Ground-state bootstrap of a pair of double wells

On the whole of ℝ², with ħ = 1, H = ½(p_x² + p_y²) + V and
  V = −0.5(x² + y²) + 0.1(x⁴ + y⁴) − 0.5xy.
Bound the ground energy E₀ on both sides.

Bounds, including derived ones, are rounded outwards (lower ones down, upper ones up). Widths, growth factors and percentages come from the printed numbers, and keep two significant digits.

Expanded, V = 0.1x⁴ + 0.1y⁴ − 0.5x² − 0.5xy − 0.5y². The ground state is invariant under (x, y) → (−x, −y) and (x, y) → (y, x). The partial derivatives of V are
  V_x = 0.4x³ − x − 0.5y
  V_y = 0.4y³ − 0.5x − y
Stationarity, ⟨[H, O]⟩ = 0, gives
  O = xp_x: ⟨p_x²⟩ = 0.4⟨x⁴⟩ − ⟨x²⟩ − 0.5⟨xy⟩
So E₀ = ⟨ε⟩, with ε = 0.3x⁴ + 0.3y⁴ − x² − xy − y².

Every state has ⟨O†O⟩ ≥ 0, and the ground state also has ⟨O†[H, O]⟩ ≥ 0, as O cannot lower its energy. For O = ∂_x + W, with a polynomial W, these are ⟨P⟩ ≥ 0 and ⟨N⟩ ≥ 0, where
  P = xV_x + W² − W_x, N = ½V_xx − 2WV_x + 0.5|∇W|², and likewise in the other variables.

From below:
  O = ∂_x + 0.5x − 0.5y: P₁ = 0.4x⁴ − 0.75x² − xy + 0.25y² − 0.5
  O = ∂_y − 0.5x + 0.5y: P₂ = 0.4y⁴ + 0.25x² − xy − 0.75y² − 0.5
  ε − 0.5P₁ − 0.5P₂ = 0.1x⁴ + 0.1y⁴ − 0.75x² − 0.75y² + 0.5
This equals −2.36 + vᵀGv, where the positive pivots of G's Gaussian elimination show that it is a sum of squares:
  v = (y², x², 1), G = [0.1, 0, −0.375; 0, 0.1, −0.375; −0.375, −0.375, 2.86], pivots ≈ 0.10, 0.10, 0.048
Hence E₀ ≥ −2.36.

From above:
  O = ∂_x + x − 0.1y: N₃ = −0.8x⁴ + 0.08x³y + 2.6x² + 0.8xy − 0.1y² + 0.005
  O = ∂_y − 0.1x + y: N₄ = 0.08xy³ − 0.8y⁴ − 0.1x² + 0.8xy + 2.6y² + 0.005
  −ε − 0.42N₃ − 0.42N₄ = 0.036x⁴ − 0.0336x³y − 0.0336xy³ + 0.036y⁴ − 0.05x² + 0.328xy − 0.05y² − 0.0042
This equals −0.4 + Σ vᵀGv:
  v = (y², xy, x², 1), G = [0.036, −0.0168, −0.017, −0.0555; −0.0168, 0.034, −0.0168, 0.106; −0.017, −0.0168, 0.036, −0.0555; −0.0555, 0.106, −0.0555, 0.3958], pivots ≈ 0.036, 0.026, 0.0046, 0.057
  v = (y, x), G = [0.061, 0.058; 0.058, 0.061], pivots ≈ 0.061, 0.0059
Hence E₀ ≤ 0.4.

Give weight 1 to x and y and weight 2 to each momentum. Both conditions, for all O up to a total weight, and stationarity, for products of two such O, form a semidefinite program in the moments. Its least and greatest ⟨H⟩ bound E₀, and its duals are checked exactly. The width between the bounds is relative to the zero-point energy, E₀ − min V ≈ 1.73.

constraints | free moments | lower | upper | width | seconds
⟨V⟩ with position moments only | 5 | −2.8126 | none | — | 0.03
weight 2, without ⟨O†[H, O]⟩ ≥ 0 | 5 | −2.30 | none | — | 0.03
weight 2 (8 operators) | 5 | −2.30 | 0.23 | 1.5 | 0.06
weight 3 (16 operators) | 10 | −1.170 | −0.25 | 0.53 | 0.08
weight 4 (30 operators) | 16 | −1.0908 | −0.94 | 0.087 | 0.1
weight 5 (50 operators) | 25 | −1.08527 | −1.074 | 0.0065 | 0.3
weight 6 (80 operators) | 35 | −1.0847534 | −1.0800 | 0.0027 | 1
weight 7 (120 operators) | 49 | −1.08474577 | −1.08412 | 3.6×10⁻⁴ | 3
weight 8 (175 operators) | 64 | −1.08474575 | −1.08474572 | 1.7×10⁻⁸ | 11

Trial states give E₀ ≤ −1.069 (Hartree product) and E₀ ≤ −1.08474574 (44 oscillator states a variable). The bootstrap's upper bound passes the first at weight 5.

With constraints left out at weight 6, each bound's distance from the opposite end of the best interval, [−1.08474575, −1.08474574], grows by the factor in brackets:

restriction | lower | upper
momenta appear in no product | −1.25 (×22000) | −0.11 (×210)
no product of two momenta | −1.08568 (×120) | −1.025 (×13)
no O above weight 2 mixes variables | −1.0892 (×580) | −0.91 (×37)
⟨O†O⟩ only without momenta | −1.084783 (×4.9) | −1.0795 (×1.1)
⟨O†[H, O]⟩ ≥ 0 only to weight 5, stationarity kept | −1.08527 (×68) | −1.074 (×2.3)

The same constraints bound other means. The further columns are uncertified.

mean of | certified at weight 6 | a loose optimum at weight 2, without ⟨O†[H, O]⟩ ≥ 0 | Hartree product state
x² | [3.072, 3.106] | 3.763 | 3.13
xy | [2.765, 2.803] | 3.26 | 2.80
x⁴ | [13.04, 13.23] | 14.16 | 13.30
p_x² | [0.761, 0.783] | 0.27 | 0.80

The loose optimum has ⟨x⁴⟩/⟨x²⟩² = 1.00, as if |x| took a single value, while the true ratio is in [1.351, 1.402]. A Gaussian with variances 0.3 and 0.3, centred at (−1.7, −1.7), gives E₀ ≤ −1.0368, above the best upper bound by 2.8% of the zero-point energy. The harmonic approximation min V + ½Σω, with min V ≈ −2.813 and ω ≈ 1.73, 2.00, gives −0.948, which is provably too high.